The transverse-field Ising model on an open chain of 6, at Γ = 3

With Pauli matrices on 6 sites, H = C − Γ Σ Xᵢ and C = Σ J ZᵢZⱼ over 5 bonds:
J = 1 on 1–2, 2–3, 3–4, 4–5, 5–6
Bound the lowest energy E₀.

Bounds are rounded outwards (lower ones down, upper ones up), and the values g(b) are rounded down before they are summed. Errors come from the printed bounds.

C is least, −5, in 2 configurations, such as {1,3,5} down. So −5 − 6×3 = −23 ≤ E₀ ≤ −18, the energy with every X = 1. Give each site half of its bonds' energy, of size at most ½Σ|J|. Xᵢ anticommutes with that, so E₀ ≥ −2×√(3² + 0.5²) − 4×√(3² + 1²) ≥ −18.732.

No off-diagonal element is positive, so E₀ ≥ min Hψ/ψ over configurations, for any ψ > 0 (Barta). Take ψ = r^(C/2) with r = 0.849. If flipping site i raises C by 2bᵢ, then Hψ/ψ = Σ g(bᵢ) with g(b) = −b/2 − 3×0.849ᵇ, which is at least −3.163 at b = 2, −3.047 at 1, −3 at 0, −3.034 at −1, −3.163 at −2. The worst configuration at each value of C:
C | configurations | down spins of the worst | Hψ/ψ
−5 | 2 | {1,3,5} | 4g(2) + 2g(1) ≥ −18.746
−3 | 10 | {2,4} | 3g(2) + g(1) + g(0) + g(−1) ≥ −18.57
−1 | 20 | {1,3} | 2g(2) + g(1) + g(0) + g(−1) + g(−2) ≥ −18.57
1 | 20 | {2} | g(2) + g(1) + g(0) + g(−1) + 2g(−2) ≥ −18.57
3 | 10 | {1} | g(1) + g(0) + g(−1) + 3g(−2) ≥ −18.57
5 | 2 | {} | 2g(−1) + 4g(−2) ≥ −18.72
So Barta's bound is E₀ ≥ −18.746.

The eigenvector certifies −18.41842 ≤ E₀ ≤ −18.41841. It has mean X ≈ 0.98, and weight ≈ 0.071 on the 2 minima of C. Optimized Barta and Rayleigh bounds, with sizes counted after symmetry, and errors from that upper end relative to the 0.41841 that it gains below −18:
  log ψ ∝ C (1 parameter): −18.734 (75%) and −18.4160 (0.58%)
  a weight per bond (3 parameters): −18.722 (73%) and −18.4160 (0.58%)
  + ZᵢZⱼ at distance 2 (5 parameters): −18.456 (9.0%) and −18.41836 (0.012%)
  + all ZᵢZⱼ (9 parameters): −18.4224 (0.95%) and −18.41841 (<0.01%)
Minimizing ⟨H⟩ subject only to ⟨O†O⟩ ≥ 0 needs no enumeration. It gives −18.4232 (1.1%; 30 moments) with O spanned by 1 and single Paulis, −18.4232 (1.1%; 44 moments) with bond ZZ too and −18.41842 (<0.01%; 158 moments, 0.3 s) with all bond strings.

The two simple lower bounds at other fields, each retuned:
Γ | anticommutation ≥ | r | Barta ≥ | E₀ ≤
0.25 | −5.25 | 0.34 | −5.29 | −5.12
1 | −7.90 | 0.64 | −7.92 | −7.29
10 | −60.23 | 0.9513 | −60.23 | −60.12